Temple's inequality by Wick ordering in two dimensions

(a) A particle in two dimensions has H = −∇² + V with V = x⁴/5 − x²y²/4 + y⁴/2 + 4y² (ħ²/2m = 1). E₀ is its lowest energy. Enclose E₀ from the mean and variance of H in a Gaussian.
(b) As in (a), with V = x⁴/5 − x²y²/4 + y⁴/2 + x² + 4y².
(c) As in (a), with V = x⁴/5 − x²y²/4 + y⁴/2 + 4x² + 4y².

Bounds are rounded outwards (lower ones down, upper ones up), and energy variances are rounded up. Gaps and percentages come from the rounded numbers as printed.

(a) The ground state is unchanged by every reversal of coordinates that keeps V; let E₁ be the next such level. With V₀ = x² + 4y²,
  V − V₀ = (1/5)(x² − 5y²/8 − 5/2)² + (27/64)(y² − 20/27)² − 40/27
V₀'s first such excited state is the one that grows as x² times its Gaussian, at 1 + 2 + 2 + 2 = 7, so E₁ ≥ 7 − 40/27 > 11/2 = ρ. If E₁ ≥ ρ, then (H − E₀)(H − ρ) ≥ 0, so a state of mean energy η < ρ and variance σ² gives Temple's bounds η − σ²/(ρ − η) ≤ E₀ ≤ η.

If a Gaussian φ² gives x the variance α, the Wick powers :x²: = x² − α, :x³: = x³ − 3αx and :x⁴: = x⁴ − 6αx² + 3α² are orthogonal, with ⟨(:xⁿ:)²⟩ = n!αⁿ. Mixed powers are their products. In them, the constant term of Hφ/φ is η and the rest gives σ².

Take φ = e^(−x²/2 − y²), with variances (1/2, 1/4). Then
  Hφ/φ = x⁴/5 − x²y²/4 + y⁴/2 − x² + 3
    = (1/5):x⁴: − (1/4):x²y²: + (1/2):y⁴: − (37/80):x²: + (5/8):y²: + 217/80
  σ² = (1/5)²(3/2) + (1/4)²(1/16) + (1/2)²(3/32) + (37/80)²(1/2) + (5/8)²(1/8) ≤ 0.244
with 44% of that from :x²:. So η = 217/80 and E₀ ≥ 217/80 − 0.244/(11/2 − 217/80) > 2.624.

Take φ = e^(−9x²/20 − 21y²/20), with variances (5/9, 5/21). Then
  Hφ/φ = x⁴/5 − x²y²/4 + y⁴/2 − 81x²/100 − 41y²/100 + 3
    = (1/5):x⁴: − (1/4):x²y²: + (1/2):y⁴: − (71/350):x²: + (521/3150):y²: + 14233/5292
  σ² = (1/5)²(5000/2187) + (1/4)²(2500/35721) + (1/2)²(5000/64827) + (71/350)²(50/81) + (521/3150)²(50/441) ≤ 0.144
with 64% of that from :x⁴:. So η = 14233/5292 and E₀ ≥ 14233/5292 − 0.144/(11/2 − 14233/5292) > 2.638.

So 2.638 ≤ E₀ ≤ 2.690, a gap of 1.9% of the zero-point energy. Numerically (uncertified) E₀ ≈ 2.6684. On the same scale the lower bounds 2.624 and 2.638 miss it by 1.7% and 1.1%, and the upper bounds 2.713 and 2.690 by 1.7% and 0.81%.

(b) With V₀ = 16x²/9 + 4y²,
  V − V₀ = (1/5)(x² − 5y²/8 − 35/18)² + (27/64)(y² − 140/243)² − 1960/2187
V₀'s first such excited state is the one that grows as x² times its Gaussian, at 4/3 + 2 + 8/3 + 8/3 = 26/3, so E₁ ≥ 26/3 − 1960/2187 > 77/10 = ρ.

Take φ = e^(−x²/2 − y²), with variances (1/2, 1/4). Then
  Hφ/φ = x⁴/5 − x²y²/4 + y⁴/2 + 3
    = (1/5):x⁴: − (1/4):x²y²: + (1/2):y⁴: + (43/80):x²: + (5/8):y²: + 257/80
  σ² = (1/5)²(3/2) + (1/4)²(1/16) + (1/2)²(3/32) + (43/80)²(1/2) + (5/8)²(1/8) ≤ 0.281
with 51% of that from :x²:. So η = 257/80 and E₀ ≥ 257/80 − 0.281/(77/10 − 257/80) > 3.1498.

Take φ = e^(−3x²/5 − 21y²/20), with variances (5/12, 5/21). Then
  Hφ/φ = x⁴/5 − x²y²/4 + y⁴/2 − 11x²/25 − 41y²/100 + 33/10
    = (1/5):x⁴: − (1/4):x²y²: + (1/2):y⁴: + (1/2100):x²: + (1681/8400):y²: + 14039/4410
  σ² = (1/5)²(625/864) + (1/4)²(625/15876) + (1/2)²(5000/64827) + (1/2100)²(25/72) + (1681/8400)²(50/441) ≤ 0.0553
with 52% of that from :x⁴:. So η = 14039/4410 and E₀ ≥ 14039/4410 − 0.0553/(77/10 − 14039/4410) > 3.1712.

So 3.1712 ≤ E₀ ≤ 3.1835, a gap of 0.39% of the zero-point energy. Numerically (uncertified) E₀ ≈ 3.17934. On the same scale the lower bounds 3.1498 and 3.1712 miss it by 0.93% and 0.26%, and the upper bounds 3.2125 and 3.1835 by 1.0% and 0.13%.

(c) With V₀ = 4x² + 4y²,
  V − V₀ = (1/5)(x² − 5y²/8)² + 27y⁴/64
V₀'s first such excited state is the one that grows as x² times its Gaussian, at 2 + 2 + 4 + 4 = 12, so E₁ ≥ 12 = ρ.

Take φ = e^(−x² − y²), with variances (1/4, 1/4). Then
  Hφ/φ = x⁴/5 − x²y²/4 + y⁴/2 + 4
    = (1/5):x⁴: − (1/4):x²y²: + (1/2):y⁴: + (19/80):x²: + (11/16):y²: + 1317/320
  σ² = (1/5)²(3/32) + (1/4)²(1/64) + (1/2)²(3/32) + (19/80)²(1/8) + (11/16)²(1/8) ≤ 0.0943
with 63% of that from :y²:. So η = 1317/320 and E₀ ≥ 1317/320 − 0.0943/(12 − 1317/320) > 4.1036.

So 4.1036 ≤ E₀ ≤ 4.1157, a gap of 0.29% of the zero-point energy. Numerically (uncertified) E₀ ≈ 4.10730. On the same scale the lower bound misses it by 0.090%, and the upper by 0.20%.